Bose–Hubbard model on the edge-centred triangular lattice at filling 1/3

Each site of the infinite edge-centred triangular lattice (a B site divides each bond of a triangular lattice of A sites) holds any number of bosons, n = b†b. An A site (1/4 of all) has 6 neighbours, and a B site has 2 neighbours.
H = −Σ_⟨ij⟩ K_ij + Σ u_i, with K_ij = b_i†b_j + h.c. and u = 15n(n − 1).
Bound e, the lowest energy per site at mean density ⟨n⟩ = 1/3.

Bounds and percentage ranges are rounded outwards (lower ends down, upper ends up). Gaps and other percentages come from the printed numbers.

Anderson's bound writes H as a sum of overlapping cluster Hamiltonians h, each at least its lowest level. A chemical potential handles the density: replacing u by v = u + 3.4n shifts e by 17/15. Each h conserves N = Σ n, so small N can be diagonalized (levels at or near the minimum are rounded down, to certified floors). For the tail of large N, h is bounded by a sum of one-site floors, since ±K_ij ≤ n_i + n_j.
A bond, from A to B, has h = −K₁₂ + (1/6)v₁ + ½v₂. On |0, 2⟩, |1, 1⟩, |2, 0⟩ it is [18.4, −√2, 0; −√2, 34/15, −√2; 0, −√2, 92/15]. For N = 0…2 the lowest levels are 0, −0.0161, 1.696. For whole n the floor is 2.5n² − (44/15)n ≥ 0.7n − 17/15 on A and 7.5n² − 6.8n ≥ 0.7n on B, so h ≥ 0.7N − 17/15, which is at least 0.2666 from N = 2 on. So e ≥ −17/15 + 3/2 × (−0.0161) ≥ −1.158.

For the star of bonds around an A site, let h be u + 0.96n at the centre, plus the mean of 3u + 2.88n − 6K over its 6 neighbours. For N = 0…7 the lowest levels are 0, −1.741, −2.1933, −2.1928, −1.841, −1.136, 0.031, 2.626. For whole n the floor is 15n² − 20.04n ≥ 12n − 17.04 on the centre and 7.5n² − 8.02n ≥ 12n − 12.52 on each of 6 tips, so h ≥ 12N − 92.16, which is at least 3.84 from N = 8 on. The stars add up to H with u replaced by u + 0.96n, so e ≥ −0.32 + 1/4 × (−2.1933) ≥ −0.869.

Trial states bound e from above. The best Gutzwiller product of one-site states that was found has probabilities P(0), P(1), … ≈ 0.553, 0.441, 0.006, <0.001, … with |⟨b⟩| = 0.57 on A, and 0.707, 0.292, 0.001, <0.001, … with |⟨b⟩| = 0.47 on B. From its unrounded amplitudes, on-site energy 0.061 and hopping −0.8075 give e ≤ −0.746. Products of clusters of 2 and 1 sites, holding 1/6 of the bonds, give −0.754. Those of 4 sites, holding 1/2 of the bonds, give −0.771.

In the table, a cluster's bonds first have equal weights within a class, each with its share of its ends. Then each u, n and bond gets its own weight. The chemical potential is optimized for every entry. Sectors up to the listed N (lower for a row's smaller clusters) are certified one by one, on symmetric states, which hold the lowest level by Perron–Frobenius. A double star is a bond and every bond that touches it. Gaps from the reweighted bounds to −0.771 are relative to T = 0.828, the size of the hopping energy in the cluster product.
clusters | sites | N ≤ | states in the largest sector | e ≥ (equal) | e ≥ (reweighted) | gap | seconds
bonds | 2 | 24 | 25 | −1.155 | −1.155 | 46% | 0.1
hexagons | 6 | 7 | 152 | −0.914 | −0.914 | 17% | 0.2
stars | 7, 3 | 8 | 64 | −0.903 | −0.869 | 12% | 0.2
double stars | 8 | 11 | 1615 | −0.874 | −0.858 | 11% | 0.7

Once averaged over the lattice's symmetries, a state has the same ⟨n⟩, ⟨u⟩ and ⟨K⟩ throughout each class, and reweighting exploits that. The optimum of the equally weighted double stars has these uncertified averages:
part | averages | its best share of the class's u or K
α: 1 B site of degree 2 | ⟨n⟩ = 0.30, ⟨u⟩ = 0.02 | 0.28
β: 1 A site of degree 6 | ⟨n⟩ = 0.48, ⟨u⟩ = 0.14 | 0.94
γ: 5 B sites of degree 1 | ⟨n⟩ = 0.27, ⟨u⟩ = 0.02 | 0.72
δ: 1 A site of degree 1 | ⟨n⟩ = 0.64, ⟨u⟩ = 0.09 | 0.06
1 bond α–β | ⟨K⟩ = 0.49 | 0.21
5 bonds β–γ | ⟨K⟩ = 0.60 | 0.72
1 bond α–δ | ⟨K⟩ = 0.79 | 0.07
After reweighting, ⟨u⟩ = 0.02 on B sites, ⟨u⟩ = 0.16 on A sites and ⟨K⟩ = 0.61 on bonds. Leaving the weights of n, of u or of the bonds unoptimized gives −0.858, −0.860 or −0.868. With all weights free, also making equivalent sites agree on every P(n) up to n = 4 adds nothing visible. At the reweighted optimum (−0.858) the 8-site cluster has N = 2 and 3 with weights 0.33 and 0.67. Thus −0.858 ≤ e ≤ −0.771, and the Gutzwiller bound is too high by 3.0% to 14% of T.

With the hopping scaled by s, using reweighted double stars:
s | e ≥ | Gutzwiller e ≤ | its largest |⟨b⟩|
1/4 | −0.204 | −0.174 | 0.51
1/2 | −0.415 | −0.357 | 0.53
3/4 | −0.633 | −0.548 | 0.55
5/4 | −1.089 | −0.951 | 0.58
3/2 | −1.324 | −1.163 | 0.60
2 | −1.808 | −1.605 | 0.62
As e is concave in s, the true hopping energy at s = 1 is at least (−1.808 + 0.771)/1 = −1.037 and at most (−0.771 + 0.204)/0.75 = −0.756.